The best order of 7 unequal ions in a linear harmonic trap

7 classical particles move on the x axis: 3 of kind A (charge q = 1, trap energy 2x²), 3 of kind B (charge q = 3, trap energy 1.5x²) and 1 of kind C (charge q = 4, trap energy 0.5x²). A pair at distance r adds qq′/r. Find the order in the ground state, and enclose its energy E₀.

Bounds, including the cost of other orders, are rounded outwards (lower ones down, upper ones up), and the closest rival's energy down and its slack up. Percentages come from the printed bounds.

Clusters first. Write each trap energy as kx²/2. The k total 22, so Lagrange's identity bounds the trap energy below by Σ_pairs kk′r²/44, and each pair can be minimized alone.
pair | number | energy | best r | minimum
AA | 3 | (4/11)r² + 1/r | 1.112 | 1.3489
AB | 9 | (3/11)r² + 3/r | 1.765 | 2.5493
AC | 3 | (1/11)r² + 4/r | 2.802 | 2.1413
BB | 3 | (9/44)r² + 9/r | 2.802 | 4.8179
BC | 3 | (3/44)r² + 12/r | 4.448 | 4.0468
So E₀ ≥ 60.00. The sum of a triple's three such pair energies has the minimum (certified as below) AAA 4.515 (×1), AAB 6.827 (×9), AAC 5.781 (×3), BAB 10.049 (×9), BAC 8.739 (×9), BBB 16.126 (×1), BBC 13.595 (×3). Each pair lies in 5 triples, and dividing the total by 5 gives E₀ ≥ 61.86. The 35 clusters of 4, divided by 10, give 64.56. The 21 clusters of 5, divided by 10, give 67.34.

In a fixed order each pair energy is convex in x′ − x, so it lies above its tangent at trial positions, a constant force qq′/r². The particles then decouple. With G the net force on one from the others, minimizing kx²/2 − Gx gives E ≥ E_trial − Σ (kx − G)²/(2k) for that whole order. Take BBAAABC at −2.5, −1.1, −0.3, 0.2, 0.7, 1.6, 3.9. For each later particle, a row gives the distance, the pair energy and the force on that particle.
B₁ | 1.4, 6.429, 4.592 | 2.2, 1.364, 0.62 | 2.7, 1.111, 0.412 | 3.2, 0.938, 0.293 | 4.1, 2.195, 0.535 | 6.4, 1.875, 0.293
B₂ | 0.8, 3.75, 4.688 | 1.3, 2.308, 1.775 | 1.8, 1.667, 0.926 | 2.7, 3.333, 1.235 | 5, 2.4, 0.48
A₃ | 0.5, 2, 4 | 1, 1, 1 | 1.9, 1.579, 0.831 | 4.2, 0.952, 0.227
A₄ | 0.5, 2, 4 | 1.4, 2.143, 1.531 | 3.7, 1.081, 0.292
A₅ | 0.9, 3.333, 3.704 | 3.2, 1.25, 0.391
B₆ | 2.3, 5.217, 2.268
particle | G | kx | slack
B₁ | −6.745 | −7.5 | 0.095
B₂ | −4.512 | −3.3 | 0.24
A₃ | −0.75 | −1.2 | 0.025
A₄ | 0.364 | 0.8 | 0.024
A₅ | 2.124 | 2.8 | 0.057
B₆ | 5.568 | 4.8 | 0.098
C₇ | 3.951 | 3.9 | 0.0013
The rows' pair energies sum to 13.912 + 13.458 + 5.531 + 5.224 + 4.583 + 5.217, and the trap adds 23.875. The minimum for BBAAABC is therefore in [71.25, 71.80].

trial for BBAAABC | lower | upper | gap/E₀
equal spacing 1.1 from −3, matched to the equilibrium | −2 | 87 | 124%
equilibrium rounded to 0.1 | 71.25 | 71.80 | 0.77%
equilibrium rounded to 0.01 | 71.718 | 71.734 | 0.022%
equilibrium rounded to 0.001 | 71.731950 | 71.731964 | 2.0×10⁻⁵%
Measured from the final upper bound, the cluster bounds leave 16%, 14%, 10% and 6.1%.

The closest rival, BAAABBC, taken at −2.1, −1, −0.49, −0.02, 0.74, 1.96, 4.21, has the unbalanced forces 0.007, 0.113, −0.229, 0.159, 0.02, −0.05, 0.01, so it can't go below its energy less its slack, 73.567 − 0.012 = 73.555. Certifying all 70 orders (up to reflection) at their equilibria, in interval arithmetic, took 0.1 s. The table has the lowest 14 and the highest two.
rank | order | spacings | E, at least
1 | BBAAABC | 1.32, 0.83, 0.49, 0.50, 0.96, 2.30 | 71.731961
2 | BAAABBC | 1.10, 0.50, 0.48, 0.76, 1.22, 2.25 | 73.56
3 | BABAABC | 1.10, 0.71, 0.73, 0.50, 0.96, 2.29 | 73.99
4 | BAABABC | 1.10, 0.50, 0.69, 0.72, 0.97, 2.28 | 74.55
5 | BBAABAC | 1.31, 0.83, 0.49, 0.76, 0.71, 2.13 | 75.49
6 | BBABAAC | 1.29, 0.85, 0.72, 0.67, 0.52, 2.14 | 77.10
7 | BBBAAAC | 1.28, 1.10, 0.70, 0.47, 0.52, 2.13 | 77.20
8 | BABABAC | 1.10, 0.70, 0.74, 0.77, 0.70, 2.14 | 78.03
9 | ABAABBC | 0.69, 0.80, 0.48, 0.76, 1.21, 2.25 | 78.96
10 | BAABBAC | 1.10, 0.50, 0.68, 1.03, 0.69, 2.13 | 78.98
11 | BABBAAC | 1.09, 0.68, 1.00, 0.66, 0.51, 2.14 | 80.01
12 | ABBAABC | 0.66, 1.04, 0.71, 0.49, 0.96, 2.29 | 80.05
13 | ABABABC | 0.68, 0.80, 0.71, 0.71, 0.97, 2.28 | 80.22
14 | AABABBC | 0.51, 0.64, 0.73, 0.78, 1.20, 2.24 | 81.71
69 | AABBCBA | 0.48, 0.59, 0.94, 1.10, 1.03, 0.60 | 109.12
70 | AABCBBA | 0.47, 0.58, 1.01, 1.05, 0.97, 0.61 | 110.34
The first equilibrium's energy is at most 71.731962. So 71.731961 ≤ E₀ ≤ 71.731962, and the ground state is BBAAABC. Any inequivalent order costs at least 1.8 more, about 2.5% of E₀.